Moment bounds for a linear trimer of e_g ions with four electrons

The cluster has six orbitals and four electrons, with model parameters in eV:
- ions A, B and C: orbitals z² and x²−y² at ε = 0; U = 2, J = 0.3
Each atom has Σ εᵢnᵢ + U Σ nᵢ↑nᵢ↓, plus Kanamori's (U − 5J/2)nᵢnⱼ − 2J Sᵢ·Sⱼ + J(c†ᵢ↑c†ᵢ↓cⱼ↓cⱼ↑ + h.c.) for each pair of its orbitals. The hopping −t Σσ (c†ᵢσ cⱼσ + h.c.) has t = 0.6 for A(z²)–B(z²) and B(z²)–C(z²); t = 0.3 for A(x²−y²)–B(x²−y²) and B(x²−y²)–C(x²−y²).

E(S) is this finite model's lowest energy with total spin S, measured from 1.1 eV, the rounded minimum without hopping. Do high-degree operators on single atoms or bilinears between atoms give the better lower bound?

Bounds are rounded outwards (lower ones down, upper ones up). Gaps and percentages come from the printed numbers, and those marked ≤ are rounded up.

Writing n(s) for n electrons with spin s, the interacting atoms have these lowest energies at and near their fillings:
- A, B and C: 0(0) at 0; 1(1/2) at 0; 2(0) at 1.7; 2(1) at 1.1; 3(1/2) at 4.5

Without hopping, a lowest state has 1(1/2) on A, 1(1/2) on B and 2(1) on C, at 1.1. With it, numerical eigenvectors give E(0) ≤ −1.5038, E(1) ≤ −1.3955 and E(2) ≤ −0.9936. For certified lower bounds we minimize ⟨H⟩ over symmetric moments that make ⟨X†Y⟩ positive semidefinite for X and Y in one list for the whole cluster, in a state annihilated by Σnᵢ − 4, by the total Sᶻ − S and S⁺, and by operators that lead to an impossible sector. The list always has 1, c, c† and the bilinears within each atom.

One route adds the bilinears between atoms, which gives the D, Q and G conditions. The other makes each interacting atom's density matrix positive, and adds the spin-½ parts of its cubic operators c†cc and quintic ones c†c†ccc, with adjoints, in which just one orbital, a hopping one, appears an odd number of times. For example, with A's orbitals numbered in order, the commutator of c₁↑ with that atom's energy is 2n₁↓c₁↑ + 1.1n₂↑c₁↑ + 1.4n₂↓c₁↑ − 0.3S⁻₂c₁↓ + 0.3c†₁↓c₂↓c₂↑. Spin dressing adds Sᶻc↑ + S⁻c↓, with an ion's spin and another atom's hopping electron.

constraints | moments for each S | seconds | E(0) ≥ | E(1) ≥ | E(2) ≥ | gap/|E(0)|
atomic density matrices | 57, 114, 114 | 0.3 | −2.546 | −2.122 | −1.273 | 69%
those + cubic | 133, 266, 266 | 0.4 | −1.766 | −1.608 | −1.0176 | 17%
those + cubic + quintic | 305, 610, 610 | 1.8 | −1.715 | −1.550 | −1.0176 | 14%
DQG | 117, 274, 274 | 0.6 | −1.641 | −1.4768 | −0.9937 | 9.1%
DQG + atomic density matrices | 123, 284, 284 | 0.6 | −1.641 | −1.4762 | −0.9937 | 9.1%
both routes | 347, 732, 732 | 3.7 | −1.615 | −1.4501 | −0.9937 | 7.4%
both + spin dressing | 437, 930, 930 | 7.4 | −1.5899 | −1.4401 | −0.9937 | 5.7%

For the singlet, which hopping takes down to −1.50 eV, the atomic route leaves 1.5 times the gap that DQG does. The trial states put the triplet 108.3 meV above the singlet, and the table proves at least 63.7 meV. These are some uncertified optimal moments for S = 0, each rounded on its own, where a hop is Σσ (c†c + h.c.).

mean of | first row | with cubic | DQG | last row | trial state, symmetrized
electrons in A(z²) | 0.500 | 0.735 | 0.616 | 0.625 | 0.587
electrons in A(x²−y²) | 0.500 | 0.534 | 0.695 | 0.671 | 0.718
electrons in B(z²) | 1.000 | 0.789 | 0.788 | 0.801 | 0.825
electrons in B(x²−y²) | 1.000 | 0.674 | 0.591 | 0.607 | 0.566
spin squared on A | 0.750 | 0.968 | 1.053 | 0.994 | 1.007
spin squared on B | 2.000 | 1.102 | 0.948 | 0.932 | 0.867
hop A(z²)–B(z²) | 1.414 | 1.211 | 1.107 | 1.172 | 1.198
hop A(x²−y²)–B(x²−y²) | 1.414 | 1.012 | 0.920 | 0.968 | 0.966
spin product of A and B | −1.000 | −0.551 | −0.474 | −0.466 | −0.433

Scaling every hopping changes the comparison as follows.

S | factor | E(S) ≤ | with cubic | gap | DQG | gap
0 | 0.25 | −0.2011 | −0.390 | 94% | −0.506 | 152%
0 | 0.5 | −0.5694 | −0.812 | 43% | −0.802 | 41%
0 | 2 | −3.6764 | −3.955 | 7.6% | −3.7350 | 1.6%
0 | 4 | −8.4391 | −8.664 | 2.7% | −8.4581 | 0.23%
1 | 0.25 | −0.2093 | −0.370 | 77% | −0.481 | 130%
1 | 0.5 | −0.5406 | −0.758 | 40% | −0.732 | 35%
1 | 2 | −3.3373 | −3.503 | 5.0% | −3.3588 | 0.64%
1 | 4 | −7.4485 | −7.585 | 1.8% | −7.4537 | 0.070%
2 | 0.25 | −0.21213 | −0.2343 | 10% | −0.21214 | ≤0.01%
2 | 0.5 | −0.43709 | −0.4779 | 9.3% | −0.43710 | ≤0.01%
2 | 2 | −2.20700 | −2.2193 | 0.56% | −2.20701 | ≤0.01%
2 | 4 | −4.71725 | −4.7234 | 0.13% | −4.71726 | ≤0.01%